An acceptor in a cubic valence band without spin–orbit coupling under uniaxial strain

The Luttinger parameters are γ₁ = 1, γ₂ = 0.3 and γ₃ = 0.2. With spin-1 matrices J, in effective atomic units, H = 1.1p² − 0.9Σ_a p_a²J_a² − 0.6Σ_(a<b) p_ap_b(J_aJ_b + J_bJ_a) − 0.25J_z² − 1/r. Enclose E, the lowest level with F_z = L_z + J_z ≡ 1 mod 4 and odd parity, in the 3D continuum.

Bounds, including intermediate ones, are rounded outwards (lower ones down, upper ones up); even an exact value may get a small safety margin. Gaps and percentages come from the printed numbers.

The bands' inverse masses are 0.4 and 2.2 along [001], and 0.6 and 1.8 along [111]. At p = 0 the states J_z = 1, 0, −1 have energies −0.25, 0 and −0.25, so the lowest edge is E₀ = −0.25. The kinetic energy is ½p·Gp for a 9×9 matrix G, whose symmetric choice has eigenvalues −0.2 (×3), 1 (×3), 1.6 (×2) and 3.4. The momenta commute, so 0.6iε_abc J_c can be added to G_ab for free, which makes them 0.4 (×6), 1 (×2) and 4.6.

The kinetic energy is at least 0.1995p², and the sector's lowest Coulomb level has n = 2, so E ≥ −1/(2·0.399·2²) − 0.25 ≥ −0.5633. From above, the trial function r e^(−λr) with nℓ, m, spin = 2p, 0, 1 has ⟨H⟩ = 0.38λ² − 0.5λ − 0.25, and λ = 0.66 gives E ≤ −0.4144.

To prove E ≥ ε, show that H − ε has no negative eigenvalue. For a share t of the kinetic energy, write H − ε = [t(p² + λ²)/2 − 1/r] + W. The bracket is diagonal in the Sturmians, which are Coulomb functions with the common exponent λ and ⟨1/r⟩ = 1. Its entries are tλn − 1, with n = radial nodes + ℓ + 1, so only the first few are negative. W is a sum of squares ‖Xψ‖². Projecting each Xψ on a few Sturmians can only lower it, and leaves a finite matrix (Bazley–Fox).

Now every square is projected on n ≤ N + 1 and ℓ ≤ max ℓ + 1. The upper bound is Rayleigh–Ritz's on n ≤ N, with its own λ, and both are checked in interval arithmetic.
N | max ℓ | functions | λ | t | lower | upper | gap/binding | seconds, given λ
2 | 1 | 2 | 1.1 | 0.39 | −0.493 | −0.428 | 0.29 | 0.08
3 | 2 | 4 | 1.1 | 0.39 | −0.488 | −0.435 | 0.24 | 0.09
4 | 3 | 11 | 1.1 | 0.37 | −0.4773 | −0.4694 | 0.035 | 0.07
6 | 5 | 33 | 1.5 | 0.19 | −0.47491 | −0.47357 | 0.0060 | 0.1
8 | 6 | 63 | 1.5 | 0.19 | −0.47453 | −0.47388 | 0.0029 | 0.1
11 | 7 | 152 | 1.5 | 0.19 | −0.474325 | −0.474245 | 3.6e-4 | 0.2
15 | 8 | 256 | 1.5 | 0.19 | −0.474304 | −0.474256 | 2.1e-4 | 0.3
21 | 9 | 580 | 2 | 0.11 | −0.4742872 | −0.4742831 | 1.8e-5 | 1
24 | 10 | 700 | 2 | 0.11 | −0.4742870 | −0.4742831 | 1.7e-5 | 2
The binding energy obeys 0.2242831 ≤ E₀ − E ≤ 0.2242870, and relative gaps use its lower end. The earlier lower bound falls short of the best upper one by 40% (G's least eigenvalue).

At N = 15 and ε = −0.474304, W = ½p·(G − 0.19)p + diag(0.010554, 0.260554, 0.010554).

Keeping only the lowest angular momenta, at N = 15 and the same λ, with t searched afresh:
max ℓ | its weight in ψ at N = 24 (uncertified) | lower | upper
1 | 0.9097 | −0.498 | −0.435
3 | 0.0844 | −0.4762 | −0.4706
5 | 0.0054 | −0.47446 | −0.47394

The best Ritz function's moments (uncertified), with the first trial's in brackets, are ⟨1/r⟩ ≈ 0.459 (0.330), ⟨r⟩ ≈ 2.79 (3.79), ⟨p²⟩ ≈ 0.941 (0.436), ⟨J_z⟩ ≈ 0.859 (1.00) and ⟨J_z²⟩ ≈ 0.980 (1.00).

Other levels, bounded the same way:
sector | level | lower | upper | level − E ≥ | ≤
F_z ≡ 1 mod 4, even | 1 | −0.97443 | −0.97409 | −0.50015 | −0.49980
F_z ≡ 0 mod 4, even | 1 | −0.73998 | −0.73934 | −0.26570 | −0.26505
F_z ≡ 0 mod 4, odd | 1 | −0.50068 | −0.50064 | −0.02640 | −0.02635

Varying the coefficient of J_z²:
coefficient of J_z² | E₀ | binding at least | at most
0 | 0 | 0.25074 | 0.25075
−0.125 | −0.125 | 0.22828 | 0.22830
−0.25 | −0.25 | 0.22428 | 0.22429
−0.5 | −0.5 | 0.22105 | 0.22106
−1 | −1 | 0.21835 | 0.21837